Order of two Bloch levels at M in a tetragonal lattice with space group P4/mbm

A particle in the infinite continuum has H = −∇² + V, with

V = −1.5 C₁ + C₂ − 0.6 C₃
C₁ = cos z
C₂ = cos x cos y
C₃ = sin 2x sin y cos z − sin x sin 2y cos z

The coordinates are the phases bᵢ·r of the cell's reciprocal basis, so ∇² = ∂x² + ∂y² + 1.5∂z², with energies in units of ħ²b₁²/2m. Reciprocal vectors G = (h, j, l) have integer entries, and |G|² = h² + j² + 1.5l².

At Bloch vector k = (1/2, 1/2, 0), sector A is even under (x, y, z) → (x, y, −z) and (−x, −y, z), and odd under (−y + π, −x + π, z). Sector B is odd under (−y + π, −x + π, z), (x, y, −z) and (y + π, x + π, z). Bound their lowest levels, E_A and E_B, and Δ = E_B − E_A.

Bounds are rounded outwards (lower ones down, upper ones up). Percentages, and bounds on Δ for this V, come from the printed numbers.

Term by term V ≥ −(1.5×1 + 1×1 + 0.6×2) = −3.7, and subdividing the cell proves V ≥ v = −2.86.

Sector A has symmetrized waves of kinetic energy 0.5, 2, 2.5, …, of which 16 are needed.

function | kinetic energy t | mean square
f₁ = cos(x/2 + y/2) | 0.5 | 1/2
f₂ = cos(x/2 + y/2) cos z | 2 | 1/4
f₃ = cos(3x/2 + y/2) − cos(x/2 + 3y/2) | 2.5 | 1
f₄ = cos(3x/2 − y/2) + cos(x/2 − 3y/2) | 2.5 | 1
f₅ = cos(3x/2 + y/2) cos z − cos(x/2 + 3y/2) cos z | 4 | 1/2
f₆ = cos(3x/2 − y/2) cos z + cos(x/2 − 3y/2) cos z | 4 | 1/2
f₇ = cos(3x/2 + 3y/2) | 4.5 | 1/2
f₈ = cos(3x/2 + 3y/2) cos z | 6 | 1/4
f₉ = cos(5x/2 − y/2) − cos(x/2 − 5y/2) | 6.5 | 1
f₁₀ = cos(x/2 + y/2) cos 2z | 6.5 | 1/4
f₁₁ = cos(5x/2 − y/2) cos z − cos(x/2 − 5y/2) cos z | 8 | 1/2
f₁₂ = cos(5x/2 + 3y/2) − cos(3x/2 + 5y/2) | 8.5 | 1
f₁₃ = cos(3x/2 + y/2) cos 2z − cos(x/2 + 3y/2) cos 2z | 8.5 | 1/2
f₁₄ = cos(5x/2 + 3y/2) cos z − cos(3x/2 + 5y/2) cos z | 10 | 1/2
f₁₅ = cos(5x/2 − y/2) cos 2z − cos(x/2 − 5y/2) cos 2z | 12.5 | 1/2
f₁₆ = cos(5x/2 + 3y/2) cos 2z − cos(3x/2 + 5y/2) cos 2z | 14.5 | 1/2

C₁f₁ = f₂
C₂f₁ = (1/4) f₁ + (1/4) f₄ + (1/4) f₇
C₃f₁ = −(1/4) f₅ + (1/4) f₁₁ − (1/4) f₁₄
Vf₁ = 0.25 f₁ − 1.5 f₂ + 0.25 f₄ + 0.15 f₅ + 0.25 f₇ − 0.15 f₁₁ + 0.15 f₁₄
C₁f₂ = (1/2) f₁ + (1/2) f₁₀
C₂f₂ = (1/4) f₂ + (1/4) f₆ + (1/4) f₈
C₃f₂ = −(1/8) f₃ + (1/8) f₉ − (1/8) f₁₂ − (1/8) f₁₃ + (1/8) f₁₅ − (1/8) f₁₆
Vf₂ = −0.75 f₁ + 0.25 f₂ + 0.075 f₃ + 0.25 f₆ + 0.25 f₈ − 0.075 f₉ − 0.75 f₁₀ + 0.075 f₁₂ + 0.075 f₁₃ − 0.075 f₁₅ + 0.075 f₁₆

So f₁ has energy θ = 0.5 + 0.25 = 0.75, and squared couplings (after normalization) w₂ = 1.5²/2 = 1.125, w₄ = 0.25²×2 = 0.125, w₅ = 0.15² = 0.0225, w₇ = 0.25² = 0.0625, w₁₁ = 0.15² = 0.0225 and w₁₄ = 0.15² = 0.0225. Orthogonal to f₁ and f₂, H ≥ t + v ≥ 2.5 − 2.86 = −0.36. So E = −0.53 is a lower bound if the Schur complement of H − E on f₁ and f₂ is nonnegative. Each other function lowers that by at most the product of its couplings over t + v − E, which leaves 1/2 × [[a, b], [b, c]], with
a = 1.28 − 0.125/0.17 − 0.0225/1.67 − 0.0625/2.17 − 0.0225/5.67 − 0.0225/7.67 ≥ 0.495
c = 1.39 − 0.01125/0.17 − 0.0625/1.67 − 0.03125/3.67 − 0.2925/4.17 − 0.016875/6.17 − 0.005625/10.17 − 0.005625/12.17 ≥ 1.203
b = −0.75
As a > 0 and ac ≥ b², E_A ≥ −0.53. From above, f₁ + u f₂ has energy (0.75 − 1.5 u + 1.125 u²)/(1 + 0.5 u²), and u = 0.73 gives E_A ≤ 0.21.

Sector B starts at t = 2, 4, 4, …, of which 16 are needed.

function | t | mean square
g₁ = cos(x/2 + y/2) sin z | 2 | 1/4
g₂ = cos(3x/2 + y/2) sin z − cos(x/2 + 3y/2) sin z | 4 | 1/2
g₃ = cos(3x/2 − y/2) sin z + cos(x/2 − 3y/2) sin z | 4 | 1/2
g₄ = cos(3x/2 + 3y/2) sin z | 6 | 1/4
g₅ = cos(x/2 + y/2) sin 2z | 6.5 | 1/4
g₆ = cos(5x/2 − y/2) sin z − cos(x/2 − 5y/2) sin z | 8 | 1/2
g₇ = cos(3x/2 + y/2) sin 2z − cos(x/2 + 3y/2) sin 2z | 8.5 | 1/2
g₈ = cos(3x/2 − y/2) sin 2z + cos(x/2 − 3y/2) sin 2z | 8.5 | 1/2
g₉ = cos(5x/2 + 3y/2) sin z − cos(3x/2 + 5y/2) sin z | 10 | 1/2
g₁₀ = cos(3x/2 + 3y/2) sin 2z | 10.5 | 1/4
g₁₁ = cos(5x/2 − y/2) sin 2z − cos(x/2 − 5y/2) sin 2z | 12.5 | 1/2
g₁₂ = cos(x/2 + y/2) sin 3z | 14 | 1/4
g₁₃ = cos(5x/2 + 3y/2) sin 2z − cos(3x/2 + 5y/2) sin 2z | 14.5 | 1/2
g₁₄ = cos(3x/2 + y/2) sin 3z − cos(x/2 + 3y/2) sin 3z | 16 | 1/2
g₁₅ = cos(5x/2 − y/2) sin 3z − cos(x/2 − 5y/2) sin 3z | 20 | 1/2
g₁₆ = cos(5x/2 + 3y/2) sin 3z − cos(3x/2 + 5y/2) sin 3z | 22 | 1/2

C₁g₁ = (1/2) g₅
C₂g₁ = (1/4) g₁ + (1/4) g₃ + (1/4) g₄
C₃g₁ = −(1/8) g₇ + (1/8) g₁₁ − (1/8) g₁₃
Vg₁ = 0.25 g₁ + 0.25 g₃ + 0.25 g₄ − 0.75 g₅ + 0.075 g₇ − 0.075 g₁₁ + 0.075 g₁₃
C₁g₅ = (1/2) g₁ + (1/2) g₁₂
C₂g₅ = (1/4) g₅ + (1/4) g₈ + (1/4) g₁₀
C₃g₅ = −(1/8) g₂ + (1/8) g₆ − (1/8) g₉ − (1/8) g₁₄ + (1/8) g₁₅ − (1/8) g₁₆
Vg₅ = −0.75 g₁ + 0.075 g₂ + 0.25 g₅ − 0.075 g₆ + 0.25 g₈ + 0.075 g₉ + 0.25 g₁₀ − 0.75 g₁₂ + 0.075 g₁₄ − 0.075 g₁₅ + 0.075 g₁₆

Here θ = 2 + 0.25 = 2.25, and w₃ = 0.25²×2 = 0.125, w₄ = 0.25² = 0.0625, w₅ = 0.75² = 0.5625, w₇ = 0.075²×2 = 0.01125, w₁₁ = 0.075²×2 = 0.01125 and w₁₃ = 0.075²×2 = 0.01125. Keeping g₁ and g₅, with E = 1.02 below 4 − 2.86:
a = 1.23 − 0.125/0.12 − 0.0625/2.12 − 0.01125/4.62 − 0.01125/8.62 − 0.01125/10.62 ≥ 0.154
c = 5.73 − 0.01125/0.12 − 0.01125/4.12 − 0.125/4.62 − 0.01125/6.12 − 0.0625/6.62 − 0.5625/10.12 − 0.01125/12.12 − 0.01125/16.12 − 0.01125/18.12 ≥ 5.537
b = −0.75
As a > 0 and ac ≥ b², E_B ≥ 1.02. From above, g₁ + u g₅ has energy (2.25 − 1.5 u + 6.75 u²)/(1 + u²), and u = 0.16 gives E_B ≤ 2.13.

So far 0.81 ≤ Δ ≤ 2.66, which already puts A lower. Now let P project on a sector's n functions of least kinetic energy, listed above or not. Ritz's upper bound ignores the rest. Schur's lower bound keeps the couplings to them, but lowers V to −2.86 among them. Aronszajn's lowers W = V + 2.86 ≥ 0 to WP(PWP)⁻¹PW, and also bounds the second level, which Temple's inequality needs.

sector | n | Ritz (upper) | Schur | Aronszajn | Temple | (upper − best lower)/splitting | time
A | 1 | 0.75 | −1.42 | −1.12 | no bound | 95% | 3 ms
A | 4 | 0.17 | −0.11 | −0.01 | −0.38 | 9.1% | 4 ms
A | 11 | 0.087 | 0.069 | 0.071 | 0.023 | 0.81% | 5 ms
A | 25 | 0.07547 | 0.07475 | 0.07477 | 0.06985 | 0.036% | 6 ms
A | 57 | 0.0748715 | 0.0748665 | 0.0748666 | 0.0747984 | 0.00025% | 10 ms
B | 1 | 2.25 | 1.01 | 1.06 | no bound | 60% | 2 ms
B | 3 | 2.19 | 1.82 | 1.86 | 1.50 | 17% | 3 ms
B | 7 | 2.057 | 2.034 | 2.036 | 1.984 | 1.1% | 3 ms
B | 18 | 2.0443 | 2.0425 | 2.0426 | 2.0333 | 0.086% | 4 ms
B | 40 | 2.042904 | 2.042891 | 2.042891 | 2.042738 | 0.00066% | 7 ms

Hence 1.9680195 ≤ Δ ≤ 1.9680374, and A is lower. Among all the levels at this k (uncertified), E_A is shared by bands 3 and 4 and E_B is shared by bands 11 and 12.

First-order perturbation theory gives Δ = 1.5. Second order gives 0.75 − 1.125/1.5 − 0.125/2 − 0.0225/3.5 − 0.0625/4 − 0.0225/7.5 − 0.0225/9.5 ≈ −0.08992 for A, which is provably too low, by about 8.4% of |Δ|. For B it gives 2.25 − 0.125/2 − 0.0625/4 − 0.5625/4.5 − 0.01125/6.5 − 0.01125/10.5 − 0.01125/12.5 ≈ 2.04317, which is provably too high, by about 0.014% of |Δ|.

With λV in place of V, the two unrounded second-order sums predict Δ ≈ 1.5 + 0.6331 λ².

λ | predicted | certified Δ
−1 | 2.13 | [1.95, 1.96]
0.25 | 1.54 | [1.53, 1.54]
0.5 | 1.66 | [1.64, 1.65]
1 | 2.13 | [1.96, 1.97]
2 | 4.03 | [2.79, 2.80]
4 | 11.6 | [4.39, 4.40]